Two electrons in a triple well, in one dimension

Two electrons (ħ = m = 1) move in the continuum on the whole line, in the potential v(x) = −2 exp(−(x + 2)²/0.5625) − 2.5 exp(−x²/0.5625) − 2 exp(−(x − 2)²/0.5625). They have the softened Coulomb repulsion w(r) = 1/√(r² + 0.25). E is the lowest singlet, and E′ the lowest triplet.

Bounds, including those on v and orbital energies, are rounded outwards (lower ones down, upper ones up). Gaps come from the printed numbers.

Cutting the line at ±8 with Neumann conditions can only lower E, and v ≥ −0.001 outside. With one or two electrons out there, their repulsion dropped and the rest bounded as below, the energy is at least −1.518 − 0.001 = −1.519 or −2 × 0.001 = −0.002. So a lower bound for |x| < 8 holds on the whole line, up to −1.519.

Inside the cuts, orbitals 1 to 6 have energies of at least −1.518, −1.060, −0.809, 0.019, 0.038, 0.170. Dropping w gives E ≥ −2 × 1.518 = −3.036.

A preliminary trial state gives E ≤ −2.22. Bazley's inequality w ≥ P[P(w + c)⁻¹P]⁻¹P − c holds for any projection P and shift c > 0. If P keeps the orbital products with energy under the cutoff −2.22 + c, all others stay at or above −2.22, and a finite matrix gives the bound. For the orbitals (1,1) alone, ⟨w⟩ ≈ 1.089 would become 1/0.6145 − 0.7 ≈ 0.927 at c = 0.7. The cutoff −1.52 keeps six singlets and gives −2.233. The best trial state's main configurations in the first eight orbitals have these uncertified weights.
orbitals | energy | in that matrix's lowest state | in the best trial state (hard-wall orbitals)
(1,1) | −2 × 1.518 = −3.036 | 0.6959 | 0.6771
(1,3) | −1.518 − 0.809 = −2.327 | 0.2170 | 0.2277
(2,2) | −2 × 1.060 = −2.120 | 0.0853 | 0.0914
(3,3) | −2 × 0.809 = −1.618 | 0.0018 | 0.0016
(2,4) | −1.060 + 0.019 = −1.041 | left out | 0.0008
(2,6) | −1.060 + 0.170 = −0.890 | left out | 0.0006
all others | – | under 0.0005 | 0.0008

Rayleigh–Ritz with walls at ±8 gives upper bounds, and gaps are relative to w's effect, 0.809.
c | cutoff | Neumann states | lower | upper | gap | time
0.7 | −1.52 | 6 | −2.233 | −2.220 | 1.6% | 60 ms
1.5 | −0.72 | 17 | −2.2290 | −2.2238 | 0.64% | 70 ms
3 | 0.78 | 45 | −2.2274 | −2.2254 | 0.25% | 60 ms
10 | 7.78 | 199 | −2.22671 | −2.22659 | 0.015% | 0.12 s
30 | 27.78 | 623 | −2.2266694 | −2.2266650 | 0.00054% | 0.91 s
So −2.2266694 ≤ E ≤ −2.2266650. Removing one electron leaves one electron in [−1.51751, −1.51750], costing 0.7091550 to 0.7091694.

The same method encloses the other state.
state | bound without w (inside the cuts) | main orbitals and weight | lower | upper | minus E
lowest triplet | −2.578 | (1,2), 95% | −2.1395340 | −2.1395309 | [0.0871310, 0.0871385]

Other repulsions give:
w | E | E′ − E
0.1/√(r² + 0.25) | [−2.92862, −2.92861] | [0.39909, 0.39911]
0.25/√(r² + 0.25) | [−2.77927, −2.77926] | [0.31925, 0.31927]
0.5/√(r² + 0.25) | [−2.56019, −2.56018] | [0.21188, 0.21190]
1.5/√(r² + 0.25) | [−1.98475, −1.98474] | [0.03639, 0.03642]